Effective mass along ∇x from the ground state's density, in a hexagonal lattice with space group P321

In the infinite continuum, H = −∇² + (∇²√ρ)/√ρ has ground state √ρ, where

ρ = 1 + 0.25 C₁ − 0.15 C₂ + 0.25 C₃
C₁ = cos x + cos y + cos(x − y)
C₂ = cos(x − z) + cos(y + z) + cos(x − y + z)
C₃ = sin(2x − y) − sin(x − 2y) − sin(x + y)

The coordinates are the phases of the reciprocal basis vectors, in which ∇² = ∂x² + ∂x∂y + ∂y² + 1.5∂z². For small k along ∇x the lowest band is φ|k|². Bound φ = m/m*, which is also a mean-field condensate's superfluid fraction at this density.

Bounds and percentage ranges are rounded outwards (lower limits down, upper ones up). Percentages come from the printed numbers.

For periodic u, the state √ρ exp(iκ(x + u)) has energy κ²J, where J = ⟨ρ|∇(x + u)|²⟩ is a mean over the cell. The best u is exact to order κ², so φ = min J. Subdividing the cell proves 0.17 ≤ ρ ≤ 2.21, so φ ≥ 0.17. By Cauchy–Schwarz, any conserved current also gives a lower bound. A uniform one gives φ ≥ 1/⟨1/ρ⟩ ≥ 0.73. At fixed x, ρ averages to 1 + 0.25 cos x, so the best u(x) gives the harmonic mean of that, φ ≤ 0.97.

Any u has a residual r = ∇·ρ∇(x + u), and correcting it would lower J by exactly ⟨r (−∇·ρ∇)⁻¹ r⟩. Replacing ρ there by its extremes puts the minimum between J − R/0.17 and J − R/2.21, where R = ⟨r (−∇²)⁻¹ r⟩. These 30 waves are needed, with −∇²f = tf:

wave | t | mean square
f₁ = sin x | 1 | 1/2
f₂ = sin y + sin(x − y) | 1 | 1
f₃ = sin(x − z) | 2.5 | 1/2
f₄ = sin(y + z) + sin(x − y + z) | 2.5 | 1
f₅ = cos(2x − y) − cos(x + y) | 3 | 1
f₆ = cos y − cos(x − y) | 1 | 1
f₇ = sin z | 1.5 | 1/2
f₈ = sin(x + z) | 2.5 | 1/2
f₉ = cos(y + z) − cos(x − y + z) | 2.5 | 1
f₁₀ = sin(y − z) + sin(x − y − z) | 2.5 | 1
f₁₁ = sin(2x − y) + sin(x + y) | 3 | 1
f₁₂ = sin 2x | 4 | 1/2
f₁₃ = cos 2y − cos(2x − 2y) | 4 | 1
f₁₄ = sin 2y + sin(2x − 2y) | 4 | 1
f₁₅ = sin(2x − y + z) + sin(x + y + z) | 4.5 | 1
f₁₆ = sin(2x − y − z) + sin(x + y − z) | 4.5 | 1
f₁₇ = cos(x − 2y) sin z | 4.5 | 1/4
f₁₈ = sin(2x − z) | 5.5 | 1/2
f₁₉ = sin(2y + z) + sin(2x − 2y + z) | 5.5 | 1
f₂₀ = cos(2y − z) − cos(2x − 2y − z) | 5.5 | 1
f₂₁ = cos(3x − y) − cos(2x + y) | 7 | 1
f₂₂ = cos(3x − 2y) − cos(x + 2y) | 7 | 1
f₂₃ = cos(2x − 3y) − cos(x − 3y) | 7 | 1
f₂₄ = sin(y − 2z) + sin(x − y − 2z) | 7 | 1
f₂₅ = cos(3x − y − z) − cos(2x + y − z) | 8.5 | 1
f₂₆ = cos(3x − 2y + z) − cos(x + 2y + z) | 8.5 | 1
f₂₇ = sin 3x | 9 | 1/2
f₂₈ = sin 3y + sin(3x − 3y) | 9 | 1
f₂₉ = sin(2x − 2z) | 10 | 1/2
f₃₀ = sin(4x − 2y) + sin(2x + 2y) | 12 | 1

∇x·∇C₁ = −f₁ − 0.5 f₂, ∇x·∇C₂ = −f₃ − 0.5 f₄ and ∇x·∇C₃ = 1.5 f₅. So u = 0 has r = −0.25 f₁ − 0.125 f₂ + 0.15 f₃ + 0.075 f₄ + 0.375 f₅ and R = 0.25²×(1/2)/1 + 0.125²×1/1 + 0.15²×(1/2)/2.5 + 0.075²×1/2.5 + 0.375²×1/3 ≈ 0.1005, giving 0.40 ≤ φ ≤ 0.96, which gains nothing from below. Next vary u in f₁, f₂, f₃ and f₅.

−∇·(C₁∇f₁) = (1/4) f₂ + (3/4) f₁₁ + f₁₂
−∇·(C₂∇f₁) = (1/4) f₁₀ + (3/4) f₁₅ + f₁₈
−∇·(C₃∇f₁) = (1/4) f₆ − (1/2) f₁₃ − (5/4) f₂₁
−∇·(C₁∇f₂) = (1/2) f₁ − (1/4) f₂ + (3/4) f₁₁ + f₁₄
−∇·(C₂∇f₂) = (1/2) f₈ − (1/4) f₁₀ + (3/4) f₁₆ − (3/2) f₁₇ + f₁₉
−∇·(C₃∇f₂) = (1/4) f₆ − (1/2) f₁₃ − (5/4) f₂₂ + (5/4) f₂₃
−∇·(C₁∇f₃) = −(3/4) f₇ + f₁₀ + (3/2) f₁₆ + (7/4) f₁₈
−∇·(C₂∇f₃) = (3/4) f₁₁ + (7/4) f₂₄ + (5/2) f₂₉
−∇·(C₃∇f₃) = −(1/2) f₉ − (5/4) f₂₀ − 2 f₂₅
−∇·(C₁∇f₅) = −(3/4) f₆ − (3/2) f₁₃ + (9/4) f₂₁ + (9/4) f₂₂
−∇·(C₂∇f₅) = −(3/4) f₉ − (3/2) f₂₀ + (9/4) f₂₅ + (9/4) f₂₆
−∇·(C₃∇f₅) = (3/4) f₁₁ − (9/2) f₂₇ − (9/4) f₂₈ + 3 f₃₀

With coefficients c₁, c₂, c₃ and c₅, J = 1 + 0.25 c₁ + 0.25 c₂ − 0.15 c₃ − 0.75 c₅ + 0.5 c₁² + 0.125 c₁c₂ + 0.9375 c₂² + 1.25 c₃² + 3 c₅². Near its minimum, u = −0.24 f₁ − 0.12 f₂ + 0.06 f₃ + 0.12 f₅ has J ≈ 0.9046 and
r = 0.005 f₁ + 0.0025 f₂ + 0.075 f₄ + 0.015 f₅ + 0.045 f₆ + 0.01125 f₇ − 0.009 f₈ − 0.006 f₉ − 0.0195 f₁₀ + 0.05175 f₁₁ + 0.06 f₁₂ + 0.03 f₁₄ − 0.027 f₁₅ − 0.036 f₁₆ + 0.027 f₁₇ − 0.06225 f₁₈ − 0.018 f₁₉ − 0.00825 f₂₀ − 0.1425 f₂₁ − 0.105 f₂₂ + 0.0375 f₂₃ + 0.01575 f₂₄ + 0.0705 f₂₅ + 0.0405 f₂₆ + 0.135 f₂₇ + 0.0675 f₂₈ + 0.0225 f₂₉ − 0.09 f₃₀.
Then R ≈ 0.0148 (its largest parts being 20% from f₂₁, 15% from f₄ and 14% from f₆), so 0.817 ≤ φ ≤ 0.898. The best u has the symmetry of ∇x·∇ρ, and all such waves up to a cutoff give:

symmetrized waves in u | J ≤ | φ ≥ | φ ≤ | width/(1 − φ) | time
12 with t ≤ 3 | 0.899 | 0.838 | 0.895 | 50% | 1 ms
27 with t ≤ 5.5 | 0.898 | 0.842 | 0.894 | 45% | 1 ms
61 with t ≤ 9 | 0.889 | 0.874 | 0.888 | 12% | 2 ms
145 with t ≤ 17.5 | 0.8865 | 0.8820 | 0.8862 | 3.7% | 3 ms
325 with t ≤ 29.5 | 0.88566 | 0.88484 | 0.88560 | 0.66% | 11 ms

So 1.12917 ≤ m*/m ≤ 1.13015. The table's percentages take 1 − φ as 0.1144. Second order in ρ − 1 gives 1 − 0.1005, which is provably too high, by 12% to 13% of 1 − φ. Along ∇z, φ lies in [0.976, 0.977], so that direction is lighter.

Changing the modulation gives:

ρ | second order | certified φ
1 + 0.125 C₁ − 0.075 C₂ + 0.125 C₃ | 0.975 | [0.974, 0.975]
1 − 0.15 C₂ + 0.25 C₃ | 0.946 | [0.942, 0.943]
1 + 0.25 C₁ + 0.25 C₃ | 0.906 | [0.896, 0.897]
1 + 0.25 C₁ − 0.15 C₂ | 0.946 | [0.944, 0.946]